Bazley against Temple for (Σ⁻, p̄, ⁷Li)

With rounded mass ratios and Coulomb forces alone, (Σ⁻, p̄, ⁷Li) has masses 5/4, 1 and 7 and charges −1, −1 and 3. In the 3D continuum (ħ = 1),
H = 0.4p₁² + p₂²/2 + p₃²/14 + 1/r₁₂ − 3/r₁₃ − 3/r₂₃.
E is the bottom of the spectrum at zero total momentum.

Final and intermediate bounds are rounded outwards (lower ones down, upper ones up), with the masses around a fixed centre rounded up. Gaps come from the printed bounds.

1. Bazley's projection. Since p₃² = (p₁ + p₂)² = p₁²/5 − p₂²/4 + (5/4)(0.8p₁ + p₂)², the kinetic energy is at least that of masses 1.21 and 1.04 around a fixed centre. Without 1/r₁₂ the ground state is exp(−3.63r₁₃ − 3.12r₂₃), at −5.445 − 4.68 = −81/8, and the next level is 3.51 higher. That alone gives E ≥ −10.125. The bare ground state has ⟨r₁₂⟩ = 3/7.26 + 3/6.24 − (3·3.63² + 7·3.63·3.12 + 3·3.12²)/(2·(27/4)³) ≤ 0.6534, so by Cauchy–Schwarz 1/r₁₂ is at least 1/0.6534 times its projector. That lifts this one state and leaves the next level where it is.
E ≥ −81/8 + min(1/0.6534, 3.51) ≥ −8.595. It also shows that H's second level is at least −6.615.

2. Unscreened exponents. For ψ = exp(−3.18r₁₃ − 2.62r₂₃),
Hψ/ψ = −1520713/175000 − 3/(1750r₁₃) − 1/(175r₂₃) + 1/r₁₂ − (20829/17500)·cos θ, with θ the angle at 3.
1/r₁₃ has mean and standard deviation 3.18, and 1/r₂₃ has 2.62; cos θ has mean 0 and variance 1/3. These are independent. Particle 2's cloud has the potential 1/r − (2.62 + 1/r)e^(−5.24r), and ⟨1/r₁₂²⟩ = ∫k dk/((1 + k²/40.4496)(1 + k²/27.4576))².
⟨1/r₁₂⟩ = 3.18·2.62·(3.18² + 3·3.18·2.62 + 2.62²)/5.8³ ≈ 1.792256
⟨1/r₁₂²⟩ = 2·8.3316²·16.9768/3.248² − 8·8.3316⁴·ln(3.18/2.62)/3.248³ ≈ 5.492348, so Var(1/r₁₂) ≈ 2.2802
⟨1/(r₁₂r₁₃)⟩ = 3.18²·2.62·8.42/5.8² ≈ 6.631498, so their covariance is about 0.93212
⟨1/(r₁₂r₂₃)⟩ = 2.62²·3.18·8.98/5.8² ≈ 5.827068, so their covariance is about 1.1314
⟨cos θ/r₁₂⟩ = 8.3316²/5.8³ ≈ 0.35577
H's mean is −1520713/175000 − (3/1750)·3.18 − (1/175)·2.62 + 1.792256, between −6.918 and −6.917, so E ≤ −6.917. Its variance, about ((3/1750)·3.18)² + ((1/175)·2.62)² + (20829/17500)²/3 + 2.2802 − (3/875)·0.93212 − (2/175)·1.1314 − (20829/8750)·0.35577, is at most 1.890.
Temple's inequality, mean − variance/(second level − mean), gives E ≥ −6.918 − 1.890/(6.917 − 6.615) ≥ −13.177.

3. Screened exponents. For ψ = exp(−3r₁₃ − 2.3r₂₃),
Hψ/ψ = −2543/350 − 6/(35r₁₃) − 13/(35r₂₃) + 1/r₁₂ − (69/70)·cos θ.
1/r₁₃ has mean and standard deviation 3, and 1/r₂₃ has 2.3.
⟨1/r₁₂⟩ = 3·2.3·(3² + 3·3·2.3 + 2.3²)/5.3³ ≈ 1.621681
⟨1/r₁₂²⟩ = 2·6.9²·14.29/3.71² − 8·6.9⁴·ln(3/2.3)/3.71³ ≈ 4.503950, so Var(1/r₁₂) ≈ 1.8741
⟨1/(r₁₂r₁₃)⟩ = 3²·2.3·7.6/5.3² ≈ 5.600570, so their covariance is about 0.73553
⟨1/(r₁₂r₂₃)⟩ = 2.3²·3·8.3/5.3² ≈ 4.689249, so their covariance is about 0.95938
⟨cos θ/r₁₂⟩ = 6.9²/5.3³ ≈ 0.31979
H's mean is −2543/350 − (6/35)·3 − (13/35)·2.3 + 1.621681, between −7.013 and −7.012, so E ≤ −7.012. Its variance, about ((6/35)·3)² + ((13/35)·2.3)² + (69/70)²/3 + 1.8741 − (12/35)·0.73553 − (26/35)·0.95938 − (69/35)·0.31979, is at most 1.597.
Temple's inequality gives E ≥ −7.013 − 1.597/(7.012 − 6.615) ≥ −11.036.

4. Retuned exponents, aimed at Temple's bound. For ψ = exp(−3.05r₁₃ − 2.38r₂₃),
Hψ/ψ = −1067117/140000 − 87/(700r₁₃) − 0.28/r₂₃ + 1/r₁₂ − 1.037·cos θ.
1/r₁₃ has mean and standard deviation 3.05, and 1/r₂₃ has 2.38.
⟨1/r₁₂⟩ = 3.05·2.38·(3.05² + 3·3.05·2.38 + 2.38²)/5.43³ ≈ 1.66595
⟨1/r₁₂²⟩ = 2·7.259²·14.9669/3.6381² − 8·7.259⁴·ln(3.05/2.38)/3.6381³ ≈ 4.75111, so Var(1/r₁₂) ≈ 1.9757
⟨1/(r₁₂r₁₃)⟩ = 3.05²·2.38·7.81/5.43² ≈ 5.86446, so their covariance is about 0.78331
⟨1/(r₁₂r₂₃)⟩ = 2.38²·3.05·8.48/5.43² ≈ 4.96878, so their covariance is about 1.0038
⟨cos θ/r₁₂⟩ = 7.259²/5.43³ ≈ 0.32912
H's mean is −1067117/140000 − (87/700)·3.05 − 0.28·2.38 + 1.66595, between −7.002 and −7.001, so E ≤ −7.001. Its variance, about ((87/700)·3.05)² + (0.28·2.38)² + 1.037²/3 + 1.9757 − (87/350)·0.78331 − 0.56·1.0038 − 2.074·0.32912, is at most 1.483.
Temple's inequality gives E ≥ −7.002 − 1.483/(7.001 − 6.615) ≥ −10.844.

Result: −8.595 ≤ E ≤ −7.012. Relative to the trial state's total binding, 7.012, the gaps are 44.4% (no repulsion), 22.6% (Bazley), 87.9% (Temple, unscreened exponents), 57.4% (Temple, screened exponents) and 54.6% (Temple, retuned exponents). A large basis gives −7.053 (uncertified), 1.542 above the lower bound and 0.041 below the upper. By Eckart's inequality, the ground state's weight in exp(−3r₁₃ − 2.3r₂₃) is at least (7.012 − 6.615)/(8.595 − 6.615) ≥ 0.20.